Ground state of a quantum graph with one independent loop and six Dirichlet ends

The wires are AB, BC, BD, DE, DF, EG, EH, FG, AO, AO, FO, GO, HO, HO of length 1. On each, the Hamiltonian is −d²/dx². At an end marked O, ψ = 0. At the vertices A to H, ψ is continuous and its outgoing slopes add up to zero. Bound the lowest level λ₁.

Bounds are rounded outwards (lower ones down, upper ones up), and the tabulated energies are rounded up. Gaps come from the printed bounds.

The total length is 14, and cutting BC would isolate a part from O, so rearrangement onto an interval with one free end gives λ₁ ≥ π²/784 ≥ 0.0125.

The torsion function w solves −w″ = 1. Its vertex values, named after the vertices, obey Σ(own − neighbour's)/ℓ = Σℓ/2, summed over a vertex's wires, of lengths ℓ:

6A − 2B = 3
−2A + 6B − 2C − 2D = 3
−2B + 2C = 1
−2B + 6D − 2E − 2F = 3
−2D + 6E − 2G − 2H = 3
−2D + 6F − 2G = 3
−2E − 2F + 6G = 3
−2E + 6H = 3

So (A, B, C, D, E, F, G, H) = (457, 966, 1101, 935, 783, 651, 613, 396)/270.

wire | ℓ | w, with x from the first end | maximum | ∫w | ∫w²
AB | 1 | 457/270 + 322x/135 − x²/2 | 161/45 at B | 2.719 | 7.688
BC | 1 | 161/45 + x − x²/2 | 4.078 at C | 176/45 | 15.319
BD | 1 | 161/45 + 52x/135 − x²/2 | 3.652 at x = 52/135 | 3.604 | 12.989
DE | 1 | 187/54 − 17x/270 − x²/2 | 3.463 at D | 3.265 | 10.687
DF | 1 | 187/54 − 149x/270 − x²/2 | 3.463 at D | 3.020 | 9.216
EG | 1 | 29/10 − 7x/54 − x²/2 | 29/10 at E | 2.669 | 7.155
EH | 1 | 29/10 − 14x/15 − x²/2 | 29/10 at E | 34/15 | 5.310
FG | 1 | 217/90 + 97x/270 − x²/2 | 2.476 at x = 97/270 | 2.424 | 5.879
AO | 1 | 457/270 − 161x/135 − x²/2 | 1.693 at A | 0.930 | 1.104
AO | 1 | 457/270 − 161x/135 − x²/2 | 1.693 at A | 0.930 | 1.104
FO | 1 | 217/90 − 86x/45 − x²/2 | 2.411 at F | 58/45 | 2.147
GO | 1 | 613/270 − 239x/135 − x²/2 | 2.270 at G | 1.219 | 1.916
HO | 1 | 22/15 − 29x/30 − x²/2 | 22/15 at H | 0.817 | 0.848
HO | 1 | 22/15 − 29x/30 − x²/2 | 22/15 at H | 0.817 | 0.848

For a positive function, the least value of −w″/w is a lower bound (Barta), so λ₁ ≥ 1/max w ≥ 0.2452. As a trial state, w gives λ₁ ≤ ∫w/∫w² ≈ 29.88/82.21, at most 0.3635.

A bound on λ₂ comes from the trace of the Green function. Between vertices it is the inverse R of the conductance matrix, and 405R has the lower triangle

A: 173
B: 114 342
C: 114 342 747
D: 55 165 165 275
E: 27 81 81 135 243
F: 24 72 72 120 81 207
G: 17 51 51 85 108 96 203
H: 9 27 27 45 81 27 36 162

Setting ψ = 0 at all vertices lowers no level, and reduces Σ1/λₙ by T = Σℓ(Rᵤᵤ + Rᵤᵥ + Rᵥᵥ)/3 = (629 + 1431 + 782 + 653 + 602 + 554 + 486 + 506 + 173 + 173 + 207 + 203 + 162 + 162)/1215 = 83/15. It leaves the lowest levels π² and π². So 1/λ₁ ≤ T + 1/π², or λ₁ ≥ 0.1774, and 1/λ₂ ≤ T + 2/π² − 1/0.3635, or λ₂ ≥ 0.335. That fails to clear 0.3635.

Grounding one more vertex (ψ = 0 there) gives a lowest level of at most λ₂. The new torsion function peaks at 2.962 for A, 2.070 for B, 2.640 for C, 2 for D, 28/9 for E, 149/46 for F, 3.507 for G and 23/6 for H. With D grounded it has A = 1, B = 3/2, C = 2, E = 6/5, F = 9/10, G = 6/5, H = 9/10 and peaks at C, so Barta gives λ₂ ≥ 0.500.

With more digits, the energy of w is 29.878/82.211 ≈ 0.36343, and its variance is 14/82.211 − 0.36343² ≈ 0.03821. Temple's bound is 0.36343 − 0.03821/(0.5 − 0.36343), so λ₁ ≥ 0.0836, no better than Barta's 0.2452. Each further step solves −v″ = w and replaces w by v. The table gives its energy and variance, and Temple's bound both with λ₂ ≥ 0.5 and with λ₂ ≥ 0.833, which an exact count of levels proves.

step | upper | variance | lower, with 0.5 | with 0.833 | smaller gap/upper | time so far
1 | 0.36343 | 0.03821 | 0.0836 | 0.2820 | 22% | <1 ms
2 | 0.3506 | 0.00078 | 0.3453 | 0.3489 | 0.48% | 3 ms
3 | 0.349654 | 8.7×10⁻⁵ | 0.34907 | 0.34947 | 0.053% | 4 ms
4 | 0.349514 | 1.425×10⁻⁵ | 0.349419 | 0.349484 | 0.0086% | 6 ms